Raising a 2-RDM bound without knowing the answer: two Be–Be σ bonds and two empty orbitals of Be₄ as a flat ring with equal angles and spacing 3.10 Å

Be₄, as a flat ring with equal angles and spacing 3.10 Å. We keep 4 electrons in 6 localized RHF/6-31G orbitals, and freeze the other 12. Filled in the mean field: 1 = σ(Be1–Be2), 2 = σ(Be2–Be3). Empty: 3 = p(Be1), 4 = p(Be2), 5 = σ*(Be1–Be2), 6 = σ*(Be2–Be3).

H = Σ h_pq E_pq + ½ Σ (pq|rs)(E_pq E_rs − δ_qr E_ps), where E_pq = a_p†a_q + b_p†b_q, and a and b annihilate up and down electrons. Our bounds are for this finite model, defined by these rounded integrals, with h_pq = h_qp, (pq|rs) = (qp|rs) = (rs|pq) and all others zero. Repulsion integrals under 3 were replaced by their mean field. All energies are in millihartree.
h11 = −943, h22 = −943, h33 = −649, h44 = −854, h55 = −780, h66 = −751, h12 = −69, h15 = 59, h16 = −7, h25 = 8, h26 = −72, h34 = −21, h56 = 18
(11|11) = 312, (11|22) = 186, (11|33) = 266, (11|44) = 246, (11|55) = 309, (11|66) = 188, (22|22) = 312, (22|33) = 133, (22|44) = 266, (22|55) = 200, (22|66) = 309, (33|33) = 369, (33|44) = 157, (33|55) = 256, (33|66) = 136, (44|44) = 369, (44|55) = 272, (44|66) = 256, (55|55) = 327, (55|66) = 201, (66|66) = 327
(12|12) = 12, (13|13) = 33, (14|14) = 22, (15|15) = 83, (16|16) = 17, (24|24) = 33, (25|25) = 12, (26|26) = 83, (35|35) = 21, (45|45) = 20, (46|46) = 21, (56|56) = 14
(11|12) = 19, (11|15) = 9, (11|16) = −29, (11|25) = −21, (11|26) = 29, (11|56) = −12, (22|12) = −3, (22|15) = −37, (22|16) = 29, (22|25) = 20, (22|26) = 9, (22|56) = 19, (33|12) = 6, (33|15) = 73, (33|16) = −33, (33|25) = −15, (33|26) = 12, (33|56) = −28, (44|12) = 32, (44|15) = −70, (44|16) = 7, (44|25) = −6, (44|26) = 73, (44|56) = 19, (55|12) = 23, (55|15) = −9, (55|16) = −27, (55|25) = −20, (55|26) = 44, (55|56) = −4, (66|12) = −8, (66|15) = −33, (66|16) = 32, (66|25) = 18, (66|26) = −9, (66|56) = 19
(12|15) = −13, (12|16) = −5, (12|25) = −7, (12|26) = 22, (13|14) = 6, (13|24) = 4, (13|35) = 25, (13|36) = −8, (13|45) = −4, (14|24) = 20, (14|35) = 3, (14|45) = −19, (14|46) = 13, (15|16) = −14, (15|26) = −16, (15|56) = −23, (16|25) = 6, (16|26) = −13, (16|56) = 5, (24|45) = −14, (24|46) = 25, (25|56) = 7, (26|56) = 13, (35|36) = −6, (45|46) = −7

We want a good lower bound on the energy E of the lowest singlet, and will compare with a trial state only at the end. The variational 2-RDM (two-electron reduced density matrix) lower bound, or bootstrap, is a semidefinite program. Its unknowns are the one- and two-body moments (expectation values), and it minimizes ⟨H⟩ under conditions that the true state meets. The moments that it finds, the minimizer, need not be those of any state. They can be taken real, and averaged over spin rotations and the changes of orbitals' signs that leave H unchanged. We start with the sum rules ⟨N⟩ = 4, ⟨E_pq N⟩ = 4⟨E_pq⟩ and ⟨S²⟩ = 0, and with ⟨O†O⟩ ≥ 0 for every O that removes two electrons (the P condition), adds two (Q) or moves one (G). At each step we try further conditions, going on to larger ones, up to a limit, if none gains much. We shortlist them by their results, and from that list keep the cheapest that gains at least nine tenths as much as the best.

For orbital 1, say, α1 = a1†a1, β1 = b1†b1, α1′ = 1 − α1, n1 = E11, m1 = 2 − n1, S1 is its spin, and z1, s1 and d1 project on zero, single and double occupation. Numbers are computed in floating point unless they are called proved. Proved bounds are rounded outwards. Unproved energies and gains can be off by 1 in their last digit, as we round them so that they add up. Working uses the printed numbers, an expectation value given without working uses the unrounded moments, and a 0 may be a small number rounded.

Step 1. P, Q and G give −2480.076. We show a few of the moments, rounded, in units of 10⁻⁴.
moment | meaning | minimizer
m1 | holes in σ(Be1–Be2) | 1459
m2 | holes in σ(Be2–Be3) | 1301
n6 | electrons in σ*(Be2–Be3) | 1215
m2n6 | holes in σ(Be2–Be3) times electrons in σ*(Be2–Be3) | 2087
m1n5 | holes in σ(Be1–Be2) times electrons in σ*(Be1–Be2) | 1958
m1m2 | holes in σ(Be1–Be2) times holes in σ(Be2–Be3) | 984
S1·S6 | spin correlation of σ(Be1–Be2) and σ*(Be2–Be3) | −79
S1·S2 | spin correlation of σ(Be1–Be2) and σ(Be2–Be3) | −78
S2·S5 | spin correlation of σ(Be2–Be3) and σ*(Be1–Be2) | −75
E62² | a pair from σ(Be2–Be3) to σ*(Be2–Be3) | −3993
E51² | a pair from σ(Be1–Be2) to σ*(Be1–Be2) | −3891
E61E52 | electrons from σ(Be1–Be2) to σ*(Be2–Be3) and from σ(Be2–Be3) to σ*(Be1–Be2) | −2103

Erdahl's T1 condition is ⟨O†O + OO†⟩ ≥ 0 for any sum O of products of three annihilators. The three-body terms cancel. T2 is like T1, but for products of a creator followed by two annihilators. The negative eigenvalues of the whole T1 matrix, over spin orbitals, add up to −894 in those units, with most weight on products of the orbitals 224 (15%), 114 (12%), 156 (7%) and 246 (7%). Those of T2 add up to −8364, led by 6†24 (5%), 1†26 (4%), 2†15 (4%) and 5†14 (4%).

To find the numbered tests, we scan thousands of simple inequalities at the minimizer, and pick a few that it breaks, favouring short ones with a large estimated gain.

(1) The spin of p(Be2) can't pair fully with σ(Be1–Be2), σ(Be2–Be3) and p(Be1) at once. They have spin j ≤ 3/2, and its product with a spin ½ is at least −(j + 1)/2. So S4·(S1 + S2 + S3) ≥ −(5/4) s4.
⟨(5/4) s4 + S1·S4 + S2·S4 + S3·S4⟩ = (5/4)(35) + (−22) + (−26) + (−10) = −14.25, which is impossible.

(2) W = S2·S4 − 3 S4·S6 vanishes unless p(Be2) has an unpaired electron. If only orbital 2 has one too, W ≥ −¾, and if only 6 has, W ≥ −¾. If both have, W is −½ in the quartet and ½ ± ½√13 in the doublets. So, rounding down, W ≥ −(11/8) s4.
⟨(11/8) s4 + S2·S4 − 3 S4·S6⟩ = (11/8)(35) + (−26) − 3(17) ≈ −28.9, which is impossible.

T2′ extends T2 by letting each of its two squares add its own single annihilators, on any of the same orbitals, to O. Braces limit O to some orbitals. Three sets in braces give the orbitals for each of O's three factors. We can ask that a few orbitals have a positive reduced density matrix, with only the electron numbers and spins that the other orbitals can complete. Its higher moments are new unknowns, shared with any other condition on those orbitals.
A condition's cost is its number of Lagrange multipliers: one for an equation or inequality, and r(r + 1)/2 for each spin block with r rows, which makes 2034 for P, Q and G. Its least eigenvalue is that of its matrix at the current minimizer, in the moments' units, with a row for each distinct product of operators. Its gain is the rise in the bound when we add it and solve again. A density matrix has a row for each allowed state. Higher moments are chosen to make the least eigenvalue as large as possible, even where kept conditions share them.
To search for good orbitals for a type of condition, we estimate the gains of many choices, solve with up to three of the most promising, and list the best. Other candidates may just take the orbitals of a numbered test. In all we solve with 9 conditions, and list 5.
condition | cost | least eigenvalue | gain
(1) alone | 1 | – | 0.058
T1 on {4}{2,6}{2,5,6} | 42 | −51 | 0.211
T2′ on {4,6} | 81 | −9.9 | 0.015
density matrix of {1,2,6} | 91 | −11 | 0.675
(2) for every choice of orbitals | 120 | – | 0.048
We keep the density matrix of {1,2,6}, and the bound rises to −2479.401.

Step 2. From here on we mostly pick moments that have changed a lot, or that a test below depends on.
moment | meaning | last minimizer | minimizer
d6 | σ*(Be2–Be3) doubly occupied | 533 | 546
n4 | electrons in p(Be2) | 423 | 363
m1m2 | holes in σ(Be1–Be2) times holes in σ(Be2–Be3) | 984 | 761
m1n6 | holes in σ(Be1–Be2) times electrons in σ*(Be2–Be3) | 860 | 673
E51E62 | electrons from σ(Be1–Be2) to σ*(Be1–Be2) and from σ(Be2–Be3) to σ*(Be2–Be3) | 773 | 956

The negative eigenvalues of T1 add up to −559, led by 114 (17%), 224 (13%), 115 (10%) and 226 (9%). Those of T2 add up to −5729, led by 1†26 (5%), 6†16 (4%), 5†14 (4%) and 6†56 (4%).

(3) The spin of σ*(Be1–Be2) can couple to p(Be2) only while that holds one electron, and S4·S5 is −¾ in a singlet and ¼ in a triplet. So S4·S5 ≤ ¼ s4.
⟨¼ s4 − S4·S5⟩ = ¼(25) − 12 = −5.75, which is impossible.

(4) An odd number of electrons in σ(Be2–Be3) leaves a net spin. With Y = m2 − 1 and T = S2 + 2 S3 + 2 S4, Y + 2Tz is odd, so its square is at least 1, and averaging over rotations gives 3Y² + 4T² ≥ 3.
⟨Y²⟩ = ⟨1 − m2 + 2 z2⟩ = 10000 − 1290 + 2(512) = 9734
⟨T²⟩ = ⟨¾ s2 + 3 s3 + 3 s4 + 4 S2·S3 + 4 S2·S4 + 8 S3·S4⟩ = ¾(265) + 3(30) + 3(25) + 4(−17) + 4(−18) + 8(−8) ≈ 160
⟨3Y² + 4T² − 3⟩ = 3(9734) + 4(160) − 30000 = −158, which is impossible.

(5) This tests the amplitude for moving two electrons from σ(Be2–Be3) and σ*(Be1–Be2) to σ(Be1–Be2) and σ*(Be2–Be3) with the T2 operators u = b6†a5a6 and v = b2†a1a6, writing (u,v) for ⟨u†v + vu†⟩.
(u,u) = ⟨α5α6β6′ + α5′α6′β6⟩ = ⟨½ n6 − d6 + ⅔ S5·S6⟩ = ½(1229) − 546 + ⅔(−68) ≈ 23.2
(v,v) = ⟨α1β2′α6 + α1′β2α6′⟩ = ⟨½ m1 − ¼ m1m2 − ¼ m1n6 + ¼ m2n6 + ⅓ S1·S2 + ⅓ S1·S6 + ⅓ S2·S6⟩ = ½(1429) − ¼(761) − ¼(673) + ¼(2094) + ⅓(−107) + ⅓(−60) + ⅓(10) ≈ 827
(u,v) = ⟨−a1†b6†b2a5⟩ = ⟨−⅙ E12E65 − ⅓ E62E15⟩ = −⅙(−594) − ⅓(−321) = 206
For O = 4u − v, (O,O) = 16(23.2) + 827 − 8(206) ≈ −450, which is impossible.

We solve with 19 conditions, and list 11.
condition | cost | least eigenvalue | gain
(5) alone | 1 | – | 0.183
(3) alone | 1 | – | 0.019
(4) alone | 1 | – | 0.013
(5) with any coefficients | 3 | −26 | 0.188
density matrix of {4,5} | 15 | −2.8 | 0.019
(4) for every choice of orbitals | 60 | – | 0.013
T2′ on {4,5} | 81 | −5.3 | 0.007
T1 on {1,2,4,6} | 220 | −27 | 0.074
density matrices of {1,5,6}, {2,4,6} and {2,5,6} | 273 | −3.1 | 0.678
T2′ on {1,5,6} | 606 | −26 | 0.120
T2 on {2,5,6}†{5,6}{1,2,5} | 681 | −55 | 0.735
We keep the density matrices of {1,5,6}, {2,4,6} and {2,5,6}, and the bound rises to −2478.723.

Step 3.
moment | meaning | last minimizer | minimizer
n6 | electrons in σ*(Be2–Be3) | 1229 | 1192
n4n6 | electrons in p(Be2) times electrons in σ*(Be2–Be3) | 180 | 114
S2·S5 | spin correlation of σ(Be2–Be3) and σ*(Be1–Be2) | −67 | −50
E51 | an electron from σ(Be1–Be2) to σ*(Be1–Be2) | −30 | −76
E62E15 | electrons from σ(Be2–Be3) to σ*(Be2–Be3) and from σ*(Be1–Be2) to σ(Be1–Be2) | −321 | −350

The negative eigenvalues of T1 add up to −453, led by 114 (15%), 224 (12%), 115 (8%) and 226 (8%). Those of T2 add up to −4279, led by 5†14 (4%), 2†15 (4%), 5†15 (4%) and 2†12 (3%).

(6) This tests the amplitude for moving two electrons from σ(Be2–Be3) and σ*(Be1–Be2) to σ(Be1–Be2) and σ*(Be2–Be3) with the T2 operators u = b6†a5a6, v = b6†a2a6, w = b2†a1a6 and x = b5†a1a6.
(u,u) = ⟨α5α6β6′ + α5′α6′β6⟩ = ⟨½ n6 − d6 + ⅔ S5·S6⟩ = 34
(v,v) = ⟨α2α6β6′ + α2′α6′β6⟩ = ⟨½ n6 − d6 + ⅔ S2·S6⟩ = 85
(w,w) = ⟨α1β2′α6 + α1′β2α6′⟩ = ⟨½ m1 − ¼ m1m2 − ¼ m1n6 + ¼ m2n6 + ⅓ S1·S2 + ⅓ S1·S6 + ⅓ S2·S6⟩ = 825
(x,x) = ⟨α1β5′α6 + α1′β5α6′⟩ = ⟨½ n6 + ¼ m1n5 − ¼ m1n6 − ¼ n5n6 + ⅓ S1·S5 + ⅓ S1·S6 + ⅓ S5·S6⟩ = 819
(u,v) = ⟨a5†a2α6 − a5†a2β6⟩ = ⟨−⅙ E52n6 − ⅓ E62E56⟩ = −9
(u,w) = ⟨−a1†b6†b2a5⟩ = ⟨−⅙ E12E65 − ⅓ E62E15⟩ = 199
(u,x) = ⟨−a5†b5†b6a1⟩ = ⟨−½ E51E56⟩ = 9
(v,w) = ⟨−a1†b6†b2a2⟩ = ⟨−½ E12E62⟩ = 13
(v,x) = ⟨−a1†b6†b5a2⟩ = ⟨−⅓ E12E65 − ⅙ E62E15⟩ = 223
(w,x) = ⟨b5†b2α1′ − b5†b2α6⟩ = ⟨⅓ E52m1 − ⅓ E52n6 − ⅙ E51E12 − ⅙ E62E56⟩ = −24
For O = 8u + 3v − 2w − x, (O,O) = 64(34) + 9(85) + 4(825) + 819 + 48(−9) − 32(199) − 16(9) − 12(13) − 6(223) + 4(−24) = −1474, which is impossible.

We solve with 12 conditions, and list 6.
condition | cost | least eigenvalue | gain
T2′ on {4,5} | 81 | −8.6 | 0.018
T1 on {4}{1,2,5,6}{1,2,5,6} | 157 | −40 | 0.191
density matrix of {1,2,5,6} | 507 | −5.1 | 1.394
T2 on {2,5,6}†{5,6}{1,2,5} | 681 | −51 | 0.497
T1 on {1,2,4,5,6} | 875 | −42 | 0.325
T2′ on {1,2,5,6}†{1,2}{5,6} | 956 | −56 | 0.544
We keep the density matrix of {1,2,5,6}, and the bound rises to −2477.329.

Step 4.
moment | meaning | last minimizer | minimizer
n4 | electrons in p(Be2) | 337 | 299
m1m2 | holes in σ(Be1–Be2) times holes in σ(Be2–Be3) | 662 | 474
n4n5 | electrons in p(Be2) times electrons in σ*(Be1–Be2) | 149 | 37
S2·S4 | spin correlation of σ(Be2–Be3) and p(Be2) | −6 | 1
E62E15 | electrons from σ(Be2–Be3) to σ*(Be2–Be3) and from σ*(Be1–Be2) to σ(Be1–Be2) | −350 | −202

The negative eigenvalues of T1 add up to −103, led by 224 (18%), 115 (18%), 114 (18%) and 113 (12%). Those of T2 add up to −1220, led by 3†14 (6%), 3†45 (5%), 4†14 (5%) and 4†23 (4%).

(7) This tests the amplitude for moving two electrons from σ(Be2–Be3) and p(Be1) to σ(Be1–Be2) and p(Be2) with the T2 operators u = E42a4, v = n4a2 and w = E31a4.
(u,u) = ⟨n4 − d4 − 2 S2·S4⟩ = 299 − 144 − 2(1) = 153
(v,v) = ⟨n4 + 2 d4⟩ = 299 + 2(144) = 587
(w,w) = ⟨n4 + ½ m1n3 − ½ m1n4 − ½ n3n4 − 2 S1·S3⟩ = 299 + ½(210) − ½(342) − ½(90) − 2(−3) = 194
(u,v) = ⟨−½ n4 − d4⟩ = −½(299) − 144 = −293.5
(u,w) = ⟨E42E13⟩ = 104
(v,w) = ⟨−½ E42E13⟩ = −½(104) = −52
For O = 6u + 3v − 2w, (O,O) = 36(153) + 9(587) + 4(194) + 36(−293.5) − 24(104) − 12(−52) = −871, which is impossible.

Doublet or quartet limits O to that spin.
We solve with 19 conditions, and list 12.
condition | cost | least eigenvalue | gain
(7) with any coefficients | 6 | −19 | 0.041
T2′ on {3,4} | 81 | −5.8 | 0.011
density matrices of {1,3,4}, {2,3,4} and {3,4,5} | 273 | −1.8 | 0.142
T2′ on {3,4}†{2,5}{3,4} | 336 | −15 | 0.045
T1 on {2,6}{3,4}{1,2,5,6} | 355 | −10 | 0.086
density matrix of {1,2,3,4} | 507 | −1.6 | 0.272
T2′ on {1,2,5,6}†{1,2}{5,6} | 956 | 0.44 | 0.000
density matrices of {1,2,3,4} and {1,3,4,5} | 1014 | −1.6 | 0.315
all of T1 | 2695 | −13 | 0.261
T2′ on {1,3}†{1,3,4,6}{2,3,4,5} | 2697 | −16 | 0.103
quartet T2 on {2,3,4,5,6}†{1,3,4,5,6}{2,3,4,5,6} | 2850 | −21 | 0.235
T2′ on {3,4,5}†{1,2,3,4}{1,2,3,4,5,6} | 6789 | −24 | 0.202
The last addition has cut the gain of T2′ on {1,2,5,6}†{1,2}{5,6} from 0.544 to 0.000. We keep the density matrices of {1,2,3,4} and {1,3,4,5}, and the bound rises to −2477.014.

Step 5.
moment | meaning | last minimizer | minimizer
m2n3 | holes in σ(Be2–Be3) times electrons in p(Be1) | 78 | 18
n3n4 | electrons in p(Be1) times electrons in p(Be2) | 90 | 19
S2·S3 | spin correlation of σ(Be2–Be3) and p(Be1) | −8 | 1
E61 | an electron from σ(Be1–Be2) to σ*(Be2–Be3) | 160 | 165
E62 | an electron from σ(Be2–Be3) to σ*(Be2–Be3) | −47 | −57

The negative eigenvalues of T1 add up to −39, led by 115 (29%), 224 (19%), 113 (18%) and 125 (10%). Those of T2 add up to −200, led by 4†44 (5%), 4†24 (4%), 6†26 (4%) and 4†15 (4%).

We solve with 5 conditions, and list 3.
condition | cost | least eigenvalue | gain
all of T1 | 2695 | −9.3 | 0.158
T2′ on {2,3,4,6} | 2928 | −0.26 | 0.000
all of T2 | 27531 | −13 | 0.373
We keep all of T2, and the bound rises to −2476.641.

We stop here, as the conditions have grown too costly.

How much is still missing? The bound has risen by 3.435, while the sum of T2's negative eigenvalues, in units of 10⁻⁴, has gone from −8364 to 0. But that sum can't see what T2 itself misses, so a small one doesn't mean a small gap. To know, we need an upper bound.
A configuration lists the number of electrons in each orbital. The upper bound comes from a trial state, here the lowest singlet eigenvector, at −2476.584. Its main configurations, with their weights rounded down, are 220000 87.8%, 200002 3.8%, 020020 3.7%, 110002 0.82%, 020011 0.74%, 110011 0.70%. So the gap was 3.492 and is now 0.057, with 98% of it closed.

These five additions cost 29416. Leaving out each addition in turn would lose 0.000, 0.000, 0.025, 0.005 and 0.373. So the density matrices of {1,5,6}, {2,4,6} and {2,5,6}, for one, could now be dropped. For comparison, P, Q and G would leave 1.907 with all of T1 at a cost of 2695, or 0.085 with all of T2′ at a cost of 30201.

For the conditions that we kept, the Lagrange multipliers write H as a constant plus terms with nonnegative expectation values (a sum-of-squares certificate, too long to print). Rounding them and the trial state, checking in exact arithmetic and rounding the result outwards proves −2476.641 ≤ E ≤ −2476.584.
Evaluating the certificate in the trial state shows where the remaining gap is, rounded so as to add up: 0.006 in P, 0.001 in the density matrix of {1,2,6}, 0.006 in the density matrix of {1,2,5,6}, 0.004 in the density matrices of {1,2,3,4} and {1,3,4,5} and 0.040 in all of T2. The other conditions have under 0.001 each.